Squares of spin sums for a Heisenberg magnet on a graph of six sites and eleven bonds

Site i has spin sᵢ and spin vector Sᵢ (ħ = 1). Enclose the lowest eigenvalue E₀ of
  (a) H = S₁·S₂ + S₁·S₃ + S₁·S₄ + S₁·S₅ + S₂·S₅ + S₂·S₆ + S₃·S₅ + S₃·S₆ + S₄·S₅ + S₄·S₆ + S₅·S₆, with all spins 7/2
  (b) H = S₁·S₂ + S₁·S₃ + S₁·S₄ + S₁·S₅ + S₂·S₅ + S₂·S₆ + S₃·S₅ + S₃·S₆ + S₄·S₅ + S₄·S₆ + S₅·S₆, with all spins 5/2

(a) Each Sᵢ² is a number, so any diagonal may be added to the matrix of couplings. The diagonal (2, 3, 3, 3, 1, 2) makes it positive semidefinite:
  2H + 2S₁² + 3S₂² + 3S₃² + 3S₄² + S₅² + 2S₆² = (1/3)(S₁ + 3S₂ + S₅ + S₆)² + (1/3)(S₁ + 3S₃ + S₅ + S₆)² + (1/3)(S₁ + 3S₄ + S₅ + S₆)² + (S₁ − S₆)².
So E₀ ≥ −[2·(63/4) + 3·(63/4) + 3·(63/4) + 3·(63/4) + 63/4 + 2·(63/4)]/2 = −441/4 = −110.25. Not every square can vanish:
  (S₁ + 3S₂ + S₅ + S₆)² ≥ 21. With A = S₁ + S₅ + S₆ and B = S₂ it equals 3(A + B)² − 2A² + 6B², which is least when A + B, A and B have the spins 6, 19/2 and 7/2.
  (S₁ + 3S₃ + S₅ + S₆)² ≥ 21. With A = S₁ + S₅ + S₆ and B = S₃ it equals 3(A + B)² − 2A² + 6B², which is least when the spins are 6, 19/2 and 7/2.
  (S₁ + 3S₄ + S₅ + S₆)² ≥ 21. With A = S₁ + S₅ + S₆ and B = S₄ it equals 3(A + B)² − 2A² + 6B², which is least when the spins are 6, 19/2 and 7/2.
  (S₁ − S₆)² ≥ 7. With A = S₁ and B = S₆ it equals −(A + B)² + 2A² + 2B², which is least when the spins are 7, 7/2 and 7/2.
This adds [(1/3)·21 + (1/3)·21 + (1/3)·21 + 7]/2, and E₀ ≥ −385/4 = −96.25.

For an upper bound, take coherent spins in a plane, with sites 1 to 6 at 0°, 180°, 180°, 180°, 0°, 0°. Each bond gives its coupling times sᵢsⱼ times a cosine. Leaving out any zeros, ⟨H⟩ = (49/4)·(−1) + (49/4)·(−1) + (49/4)·(−1) + 49/4 + (49/4)·(−1) + (49/4)·(−1) + (49/4)·(−1) + (49/4)·(−1) + (49/4)·(−1) + (49/4)·(−1) + 49/4 = −343/4 = −85.75. For classical vectors of lengths sᵢ the same identity gives H ≥ −343/4, so this is a classical ground state.

To do better, take the state with
  S₂ + S₃ + S₄ (spin 21/2) and S₁ + S₅ + S₆ (spin 21/2) coupled to spin 0, with scalar product −483/4
In a group of sites at its largest spin p, Sᵢ acts as sᵢ/p times the group's spin, and an inner bond gives sᵢsⱼ. This gives ⟨H⟩ = −161/12 − 161/12 − 161/12 + 49/4 − 161/12 − 161/12 − 161/12 − 161/12 − 161/12 − 161/12 + 49/4 = −385/4 = −96.25. The bounds meet, so E₀ = −385/4 = −96.25.

(b) The diagonal (2, 3, 3, 3, 1, 2) makes the couplings positive semidefinite:
  2H + 2S₁² + 3S₂² + 3S₃² + 3S₄² + S₅² + 2S₆² = (1/3)(S₁ + 3S₂ + S₅ + S₆)² + (1/3)(S₁ + 3S₃ + S₅ + S₆)² + (1/3)(S₁ + 3S₄ + S₅ + S₆)² + (S₁ − S₆)².
So E₀ ≥ −[2·(35/4) + 3·(35/4) + 3·(35/4) + 3·(35/4) + 35/4 + 2·(35/4)]/2 = −245/4 = −61.25. Also
  (S₁ + 3S₂ + S₅ + S₆)² ≥ 15. With A = S₁ + S₅ + S₆ and B = S₂ it equals 3(A + B)² − 2A² + 6B², which is least when the spins are 4, 13/2 and 5/2.
  (S₁ + 3S₃ + S₅ + S₆)² ≥ 15. With A = S₁ + S₅ + S₆ and B = S₃ it equals 3(A + B)² − 2A² + 6B², which is least when the spins are 4, 13/2 and 5/2.
  (S₁ + 3S₄ + S₅ + S₆)² ≥ 15. With A = S₁ + S₅ + S₆ and B = S₄ it equals 3(A + B)² − 2A² + 6B², which is least when the spins are 4, 13/2 and 5/2.
  (S₁ − S₆)² ≥ 5. With A = S₁ and B = S₆ it equals −(A + B)² + 2A² + 2B², which is least when the spins are 5, 5/2 and 5/2.
This adds [(1/3)·15 + (1/3)·15 + (1/3)·15 + 5]/2, and E₀ ≥ −205/4 = −51.25.

For an upper bound, take coherent spins in a plane, with sites 1 to 6 at 0°, 180°, 180°, 180°, 0°, 0°. Then ⟨H⟩ = (25/4)·(−1) + (25/4)·(−1) + (25/4)·(−1) + 25/4 + (25/4)·(−1) + (25/4)·(−1) + (25/4)·(−1) + (25/4)·(−1) + (25/4)·(−1) + (25/4)·(−1) + 25/4 = −175/4 = −43.75. For classical vectors the same identity gives H ≥ −175/4, so this is a classical ground state.

To do better, take the state with
  S₁ + S₅ + S₆ (spin 15/2) and S₂ + S₃ + S₄ (spin 15/2) coupled to spin 0, with scalar product −255/4
This gives ⟨H⟩ = −85/12 − 85/12 − 85/12 + 25/4 − 85/12 − 85/12 − 85/12 − 85/12 − 85/12 − 85/12 + 25/4 = −205/4 = −51.25. The bounds meet, so E₀ = −205/4 = −51.25.